The Neumann gap of a polyomino of 16 squares

· · A · · ·
· B C · · ·
D E F · G ·
H I J K L M
· N O · P ·

With ∂ψ/∂n = 0 on the boundary of these 16 unit squares, the continuum −∇² has λ₁ = 0. Bound λ₂. Does the Payne–Weinberger bound for convex regions survive?

Bounds are rounded outwards (lower ones down, upper ones up). Widths and ratios come from the printed bounds.

Let m be the mean of ψ on a square. Over adjacent pairs, Σ(m − m′)² ≤ ∫|∇ψ|², and the variance within the squares is at most ∫|∇ψ|²/π². Adding the variances between and within them gives 1/λ₂ ≤ 1/a + 1/π², where a is the gap of the squares' graph Laplacian.

Dropping BE, DH, EI and NO leaves a tree. Join every pair of squares by its path. By Cauchy–Schwarz, 16/a is at most the largest total length of the paths through one link.

link | smaller side | sizes | each side's summed distances to it | total length
FJ | ABCDEF | 6, 10 | 8, 18 | 6×10 + 10×8 + 6×18 = 248
JK | GKLMP | 5, 11 | 7, 20 | 5×11 + 11×7 + 5×20 = 232
KL | GLMP | 4, 12 | 3, 31 | 4×12 + 12×3 + 4×31 = 208
CF | ABC | 3, 13 | 2, 31 | 3×13 + 13×2 + 3×31 = 158
IJ | HIN | 3, 13 | 2, 27 | 3×13 + 13×2 + 3×27 = 146
EF | DE | 2, 14 | 1, 33 | 2×14 + 14×1 + 2×33 = 108
DE | D | 1, 15 | 0, 47 | 15 + 47 = 62
AC | A | 1, 15 | 0, 45 | 15 + 45 = 60
BC | B | 1, 15 | 0, 45 | 15 + 45 = 60
GL | G | 1, 15 | 0, 45 | 15 + 45 = 60
LM | M | 1, 15 | 0, 45 | 15 + 45 = 60
LP | P | 1, 15 | 0, 45 | 15 + 45 = 60
HI | H | 1, 15 | 0, 41 | 15 + 41 = 56
IN | N | 1, 15 | 0, 41 | 15 + 41 = 56
JO | O | 1, 15 | 0, 31 | 15 + 31 = 46

So a ≥ 2/31 and λ₂ ≥ 0.0640. The full Laplacian has the diagonal (1, 2, 3, 2, 4, 3, 1, 2, 4, 4, 2, 4, 1, 2, 2, 1). With 0.125 taken off it, the pivots are 0.875, 1.88, 1.20, 1.88, 2.57, 1.23, 0.875, 1.16, 1.67, 1.19, 1.04, 1.77, 0.309, −1.51, 8.23, 0.0010. Only N's is negative, so a > 0.125 and λ₂ ≥ 0.123. From above, try a bilinear ψ with these corner values:

  ·   · −13 −13   ·   ·   ·
  · −11 −12 −12   ·   ·   ·
−10 −10 −10  −9  21  20   ·
−10  −9  −7   0  16  21  23
−10  −8  −5   1  16  21  23
  ·  −6  −4  −3  21  20   ·

Summed from A to P, ∫|∇ψ|² = (6 + 16 + 40 + 4 + 34 + 348 + 84 + 16 + 52 + 268 + 1444 + 150 + 24 + 52 + 112 + 84)/6 = 1367/3, ∫ψ² = (5628 + 4168 + 4180 + 3424 + 2932 + 1686 + 13722 + 3088 + 1918 + 406 + 3172 + 12396 + 17436 + 1216 + 322 + 13722)/36 = 22354/9 and ∫ψ = 3/4. Without its mean, ψ gives λ₂ ≤ 0.184. On triangles of diameter h, Crouzeix–Raviart elements with Liu's correction, and conforming linear ones, give these lower and upper bounds:

h | edges | lower | upper | width/upper | time
1 | 109 | 0.137 | 0.186 | 26% | 10 ms
1/2 | 410 | 0.149 | 0.169 | 12% | 20 ms
1/4 | 1588 | 0.1550 | 0.1628 | 4.8% | 40 ms
1/8 | 6248 | 0.1572 | 0.1604 | 2.0% | 0.2 s (also bounding λ₃ to λ₆)

The farthest corners are 6 apart across and 2 in height. For a convex region, Payne and Weinberger would give λ₂ ≥ π²/40 ≥ 0.2467. Here that is false: it is 1.54 times the upper bound 0.1604, and the bilinear trial state already refutes it.